A lower bound worked in full for H₃SiBH, (3e, 4o)

The model geometry is Cs, with these bond lengths in Å: B–Si 1.98; B–H1 1.20; Si–H2, Si–H4 1.49; Si–H3 1.50. Angles: H3–Si–B 118°, H2–Si–B 108°, H1–B–Si 143°. Dihedrals: H2–Si–B–H1 122°, H3–Si–B–H1 0°. H is the Coulomb Hamiltonian of 3 electrons in the 4 natural orbitals of a ²A′ CASSCF/cc-pVDZ solution, with 10 inner orbitals (8 a′, 2 a″) kept full.

Orbitals (Cs labels; main atomic weights):
1 (a′): σ(B–Si); Si 3p 33%, B 2s 29%, B 2p 27%
2 (a′): on B; B 2p 83%, B 2s 11%
3 (a″): mixed; B 2p 57%, H2/H4 1s 8%, non-valence 29%
4 (a′): σ*(B–Si); Si 3p 30%, B 2s 21%, Si 3s 19%

With E_pq = Σ_σ a†_pσ a_qσ, and leaving out the constant energy of the nuclei and inner orbitals, H = Σ h_pq E_pq + ½ Σ (pq|rs)(E_pq E_rs − δ_qr E_ps). The integrals below, rounded to whole millihartrees (mEh), define this finite model, whose lower bounds say nothing about the continuum. Those not related to them by permutation symmetry are zero.
h₁₁ = −1433, h₂₂ = −1046, h₃₃ = −974, h₄₄ = −728, h₁₂ = −25, h₁₄ = 132, h₂₄ = −7
(11|11) = 536, (22|22) = 455, (33|33) = 469, (44|44) = 518, (11|22) = 377, (11|33) = 468, (11|44) = 505, (22|33) = 372, (22|44) = 368, (33|44) = 447
(12|12) = 42, (13|13) = 89, (14|14) = 108, (23|23) = 16, (24|24) = 21, (34|34) = 33
(11|12) = −14, (11|14) = −60, (11|24) = 2, (12|14) = −7, (12|22) = 37, (12|24) = −14, (12|44) = −22, (13|23) = 5, (13|34) = −17, (14|22) = −81, (14|24) = −22, (14|33) = −69, (14|44) = −64, (22|24) = 4, (23|34) = −4, (24|33) = 5, (24|44) = 11

Enclose its lowest doublet energy E by a trial state and a certificate short enough to check.

Energy bounds are rounded outwards (lower ones down, upper ones up), and floors on eigenvalues and the certificate's constant are rounded down. Gaps come from the printed energies.

The determinant Φ with occupations |2100⟩ has E₀ = 2h₁₁ + h₂₂ + (11|11) + 2(11|22) − (12|12) = −2664. These orthogonal functions have its spin:
E₃₁²Φ/2, with coupling to Φ (13|13) = 89, lies −2h₁₁ + 2h₃₃ − (11|11) + (33|33) − 2(11|22) + 2(22|33) + (12|12) − (23|23) = 867 above it
E₄₁²Φ/2, with coupling to Φ (14|14) = 108, lies −2h₁₁ + 2h₄₄ − (11|11) + (44|44) − 2(11|22) + 2(22|44) + (12|12) − (24|24) = 1395 above it
E₄₁E₄₂Φ, with coupling to Φ (14|24) = −22
E₂₁E₄₂Φ, with squared norm 2 and coupling to Φ −h₁₄ − (11|14) + 2(12|24) − (14|22) = −19
On Φ and these, H − E₀ has the lower triangle [0; 89, 867; 108, 33, 1395; −22, 0, 47, 1195; −19, 17, 27, −1, 1369]. The coefficients 1, −0.1, −0.08, 0.02, 0.02 give E ≤ −2664 − 17.874/1.0176 ≤ −2681.56. Full CI, which is numerically exact, gives E ≤ −2681.834, so the correlation energy E₀ − E is 17.834 mEh.

On 3 electrons, H is a sum over pairs of K = (h + h′)/2 + v, where h and h′ act on the pair's two electrons and v is their repulsion. A doublet has on average 1.5 singlet and 1.5 triplet pairs. Each costs at least K's lowest eigenvalue for its spin (the D condition). The normalized pair 11 has 2×(−1433)/2 + 536 = −897.0, and 12 has (−1433 − 1046)/2 + 377 ± 42. Here are K's blocks, as rounded lower triangles, each with a floor on its eigenvalues that was proved by exact elimination.
Singlet 11, 12, 14, 22, 24, 33, 44: [−897.0; −37.5, −820.5; 8.5, −8.5, −467.5; 42.0, 34.6, −19.8, −591.0; −9.9, −29.0, −56.5, 0.7, −498.0; 89.0, 7.1, −24.0, 16.0, −5.7, −505.0; 108.0, −31.1, 2.8, 21.0, 10.6, 33.0, −210.0] ≥ −945.9
Singlet 13, 23, 34: [−646.5; −7.5, −622.0; −20.0, −2.5, −371.0] ≥ −650.1
Triplet 12, 14, 24: [−904.5; 5.5, −683.5; 1.0, −12.5, −540.0] ≥ −904.7
Triplet 13, 23, 34: [−824.5; −17.5, −654.0; −14.0, −5.5, −437.0] ≥ −826.9
So E ≥ −1.5×945.9 − 1.5×904.7 = −2775.9, a gap of 527% of the correlation energy.

Holes give the Q condition. The full shell has the Fock elements F₁₁ = −1433 + 536 + 2×377 − 42 + 2×468 − 89 + 2×505 − 108 = 1564, F₂₂ = −1046 + 455 + 2×377 − 42 + 2×372 − 16 + 2×368 − 21 = 1564, F₃₃ = −974 + 469 + 2×468 − 89 + 2×372 − 16 + 2×447 − 33 = 1931, F₄₄ = −728 + 518 + 2×505 − 108 + 2×368 − 21 + 2×447 − 33 = 2268, F₁₂ = −29, F₁₄ = −261 and F₂₄ = 33, and the energy tr(h + F) = 3146. Its 5 holes have −F for h and the same repulsion, and form 4 singlet and 6 triplet pairs.
Singlet 11, 12, 14, 22, 24, 33, 44: [−246.0; −9.5, −363.0; 7.4, −13.3, −345.0; 42.0, 62.6, −19.8, −327.0; −9.9, −29.8, −36.8, −6.0, −569.0; 89.0, 7.1, −24.0, 16.0, −5.7, −496.5; 108.0, −31.1, 1.8, 21.0, 3.9, 33.0, −616.0] ≥ −649.6
Singlet 13, 23, 34: [−316.8; 12.3, −485.8; −20.8, −7.3, −569.8] ≥ −572.0
Triplet 12, 14, 24: [−447.0; 0.8, −561.0; 1.8, 7.3, −611.0] ≥ −612.1
Triplet 13, 23, 34: [−494.8; 2.3, −517.8; −13.3, −0.8, −635.8] ≥ −637.1
So E ≥ 3146 − 4×649.6 − 6×637.1 = −3275.0, a gap of 3326%.

Subtracting squares first does better. Let γ_pq = ⟨E_pq⟩ and Γ_pq,rs = Σ_στ ⟨a†_pσ a†_qτ a_sτ a_rσ⟩ = Γ_qp,sr = Γ_rs,pq in a real state, so that ⟨H⟩ = Σ h_pq γ_pq + ½ Σ (pr|qs) Γ_pq,rs. ‖B‖² is ⟨B†B⟩ summed over any spin components, P†_pq = a†_p↑a†_q↓ + a†_q↑a†_p↓ (one term if p = q), and σ_pq = a†_p σ a_q with Pauli's matrices.
s₁ = ‖E₂₂ + 0.77E₁₂ − 0.06E₄₂ − 0.99‖² = 0.9801 − 0.3835γ₂₂ − 1.5246γ₁₂ + 0.1188γ₂₄ + 0.5929Γ₁₂,₂₁ + Γ₂₂,₂₂ + 0.0036Γ₂₄,₄₂ + 1.54Γ₁₂,₂₂ − 0.0924Γ₁₂,₂₄ − 0.12Γ₂₂,₂₄
s₂ = ‖σ₁₁ − 0.12σ₁₄ + 0.08σ₂₄‖² = 3γ₁₁ + 0.0624γ₄₄ − 0.72γ₁₄ − 3Γ₁₁,₁₁ − 0.0288Γ₁₄,₁₄ − 0.0144Γ₁₄,₄₁ − 0.0128Γ₂₄,₂₄ − 0.0064Γ₂₄,₄₂ + 0.72Γ₁₁,₁₄ − 0.16Γ₁₂,₁₄ − 0.32Γ₁₂,₄₁ + 0.0384Γ₁₄,₂₄ + 0.0192Γ₁₄,₄₂
s₃ = ‖P†₁₁ + 0.22P†₂₂ + 0.1P†₃₃ + 0.08P†₄₄‖² = 1.0648 − γ₁₁ − 0.0484γ₂₂ − 0.01γ₃₃ − 0.0064γ₄₄ + 0.5Γ₁₁,₁₁ + 0.0242Γ₂₂,₂₂ + 0.005Γ₃₃,₃₃ + 0.0032Γ₄₄,₄₄ + 0.22Γ₁₁,₂₂ + 0.1Γ₁₁,₃₃ + 0.08Γ₁₁,₄₄ + 0.022Γ₂₂,₃₃ + 0.0176Γ₂₂,₄₄ + 0.008Γ₃₃,₄₄
s₄ = ‖P†₁₁ + 0.1P†₃₃ + 0.08P†₄₄ − 0.02P†₂₄‖² = 1.0172 − γ₁₁ − 0.0004γ₂₂ − 0.01γ₃₃ − 0.0068γ₄₄ + 0.0032γ₂₄ + 0.5Γ₁₁,₁₁ + 0.0004Γ₂₄,₂₄ + 0.0004Γ₂₄,₄₂ + 0.005Γ₃₃,₃₃ + 0.0032Γ₄₄,₄₄ − 0.04Γ₁₁,₂₄ + 0.1Γ₁₁,₃₃ + 0.08Γ₁₁,₄₄ − 0.004Γ₂₄,₃₃ − 0.0032Γ₂₄,₄₄ + 0.008Γ₃₃,₄₄
s₅ = ‖σ₁₄ − 0.08σ₄₁ + 0.05σ₂₂ + 0.05σ₄₂‖² = 0.0192γ₁₁ + 0.015γ₂₂ + 3γ₄₄ − 0.024γ₁₂ − 2.0128Γ₁₄,₁₄ − 1.0064Γ₁₄,₄₁ − 0.0075Γ₂₂,₂₂ − 0.005Γ₂₄,₂₄ − 0.0025Γ₂₄,₄₂ + 0.48Γ₁₁,₄₄ − 0.184Γ₁₂,₂₄ − 0.092Γ₁₂,₄₂ − 0.3Γ₁₂,₄₄ + 0.016Γ₁₄,₂₄ + 0.008Γ₁₄,₄₂ − 0.015Γ₂₂,₂₄
s₆ = ‖σ₁₃ + 0.23σ₂₃ − 0.11σ₃₁ − 0.02σ₃₂‖² = 0.0363γ₁₁ + 0.0012γ₂₂ + 3.1587γ₃₃ + 0.0132γ₁₂ − 2.0242Γ₁₃,₁₃ − 1.0121Γ₁₃,₃₁ − 0.1066Γ₂₃,₂₃ − 0.0533Γ₂₃,₃₂ + 0.66Γ₁₁,₃₃ + 0.2718Γ₁₂,₃₃ − 0.9288Γ₁₃,₂₃ − 0.4644Γ₁₃,₃₂ + 0.0276Γ₂₂,₃₃
s₇ = ‖σ₁₁ + 0.18σ₁₂‖² = 3γ₁₁ + 0.0972γ₂₂ + 1.08γ₁₂ − 3Γ₁₁,₁₁ − 0.0648Γ₁₂,₁₂ − 0.0324Γ₁₂,₂₁ − 1.08Γ₁₁,₁₂

In ⟨H⟩ − 48s₁ − 47.7s₂ − 180s₃ − 361.4s₄ − 112.7s₅ − 43s₆ − 26.9s₇, these coefficients change:
constant: −0.9801×48 − 1.0648×180 − 1.0172×361.4 ≥ −606.33
γ₁₁: −1433 − 3×47.7 + 180 + 361.4 − 0.0192×112.7 − 0.0363×43 − 3×26.9 ≈ −1119.12
γ₂₂: −1046 + 0.3835×48 + 0.0484×180 + 0.0004×361.4 − 0.015×112.7 − 0.0012×43 − 0.0972×26.9 ≈ −1023.09
γ₃₃: −974 + 0.01×180 + 0.01×361.4 − 3.1587×43 ≈ −1104.41
γ₄₄: −728 − 0.0624×47.7 + 0.0064×180 + 0.0068×361.4 − 3×112.7 ≈ −1065.47
γ₁₂: −50 + 1.5246×48 + 0.024×112.7 − 0.0132×43 − 1.08×26.9 ≈ −3.73
γ₁₄: 264 + 0.72×47.7 ≈ 298.34
γ₂₄: −14 − 0.1188×48 − 0.0032×361.4 ≈ −20.86
Γ₁₁,₁₁: 268 + 3×47.7 − 0.5×180 − 0.5×361.4 + 3×26.9 = 221.1
Γ₁₂,₁₂: 377 + 0.0648×26.9 ≈ 378.74
Γ₁₂,₂₁: 42 − 0.5929×48 + 0.0324×26.9 ≈ 14.41
Γ₁₃,₁₃: 468 + 2.0242×43 ≈ 555.04
Γ₁₃,₃₁: 89 + 1.0121×43 ≈ 132.52
Γ₁₄,₁₄: 505 + 0.0288×47.7 + 2.0128×112.7 ≈ 733.22
Γ₁₄,₄₁: 108 + 0.0144×47.7 + 1.0064×112.7 ≈ 222.11
Γ₂₂,₂₂: 227.5 − 48 − 0.0242×180 + 0.0075×112.7 ≈ 175.99
Γ₂₃,₂₃: 372 + 0.1066×43 ≈ 376.58
Γ₂₃,₃₂: 16 + 0.0533×43 ≈ 18.29
Γ₂₄,₂₄: 368 + 0.0128×47.7 − 0.0004×361.4 + 0.005×112.7 ≈ 369.03
Γ₂₄,₄₂: 21 − 0.0036×48 + 0.0064×47.7 − 0.0004×361.4 + 0.0025×112.7 ≈ 21.27
Γ₃₃,₃₃: 234.5 − 0.005×180 − 0.005×361.4 ≈ 231.79
Γ₄₄,₄₄: 259 − 0.0032×180 − 0.0032×361.4 ≈ 257.27
Γ₁₁,₁₂: −28 + 1.08×26.9 ≈ 1.05
Γ₁₁,₁₄: −120 − 0.72×47.7 ≈ −154.34
Γ₁₁,₂₂: 42 − 0.22×180 = 2.4
Γ₁₁,₂₄: −14 + 0.04×361.4 ≈ 0.46
Γ₁₁,₃₃: 89 − 0.1×180 − 0.1×361.4 − 0.66×43 = 6.48
Γ₁₁,₄₄: 108 − 0.08×180 − 0.08×361.4 − 0.48×112.7 ≈ 10.59
Γ₁₂,₁₄: 4 + 0.16×47.7 ≈ 11.63
Γ₁₂,₂₂: 74 − 1.54×48 = 0.08
Γ₁₂,₂₄: −28 + 0.0924×48 + 0.184×112.7 ≈ −2.83
Γ₁₂,₃₃: 10 − 0.2718×43 ≈ −1.69
Γ₁₂,₄₁: −14 + 0.32×47.7 ≈ 1.26
Γ₁₂,₄₂: −162 + 0.092×112.7 ≈ −151.63
Γ₁₂,₄₄: −44 + 0.3×112.7 = −10.19
Γ₁₃,₂₃: 0.9288×43 ≈ 39.94
Γ₁₃,₃₂: 10 + 0.4644×43 ≈ 29.97
Γ₁₄,₂₄: −44 − 0.0384×47.7 − 0.016×112.7 ≈ −47.63
Γ₁₄,₄₂: −44 − 0.0192×47.7 − 0.008×112.7 ≈ −45.82
Γ₂₂,₂₄: 8 + 0.12×48 + 0.015×112.7 ≈ 15.45
Γ₂₂,₃₃: 16 − 0.022×180 − 0.0276×43 ≈ 10.85
Γ₂₂,₄₄: 21 − 0.0176×180 ≈ 17.83
Γ₂₄,₃₃: −8 + 0.004×361.4 ≈ −6.55
Γ₂₄,₄₄: 22 + 0.0032×361.4 ≈ 23.16
Γ₃₃,₄₄: 33 − 0.008×180 − 0.008×361.4 ≈ 28.67
Sharing each, unrounded, among its equal moments gives new integrals, and a new K.
Singlet 11, 12, 14, 22, 24, 33, 44: [−676.92; −0.58, −677.95; −3.66, 1.23, −136.97; 2.40, −1.26, −19.80, −671.11; 0.32, −2.64, −47.66, 3.55, −653.98; 6.48, −1.19, −24.04, 10.85, −4.63, −640.82; 10.59, −7.21, 14.97, 17.83, 9.00, 28.67, −550.93] ≥ −678.57
Singlet 13, 23, 34: [−424.21; 34.02, −668.88; −11.41, −4.21, −604.94] ≥ −673.63
Triplet 12, 14, 24: [−706.78; −0.03, −581.19; −0.18, −1.84, −696.52] ≥ −706.79
Triplet 13, 23, 34: [−689.25; 4.05, −705.46; −22.59, −3.79, −670.94] ≥ −706.72
So E ≥ −606.33 − 1.5×678.57 − 1.5×706.79 = −2684.37, a gap of 14%, and with the short trial state −2684.37 ≤ E ≤ −2681.56.

What each square buys, with the weights optimized afresh each time:
square | E ≥ with those up to it | E ≥ with all but it
s₁ | −2747.1 | −2690.5
s₂ | −2709.4 | −2688.9
s₃ | −2697.9 | −2700.4
s₄ | −2690.8 | −2691.7
s₅ | −2688.6 | −2687.6
s₆ | −2686.7 | −2687.1
s₇ | −2684.2 | −2686.7

A semidefinite program over all squares of aa, a†a† and a†a (DQG) certifies −2683.055 (a gap of 6.8%, in 0.01 s). Adding T1 and T2′, the sums of two squares of cubic operators whose three-electron terms cancel, gives −2681.835 (exact but for rounding).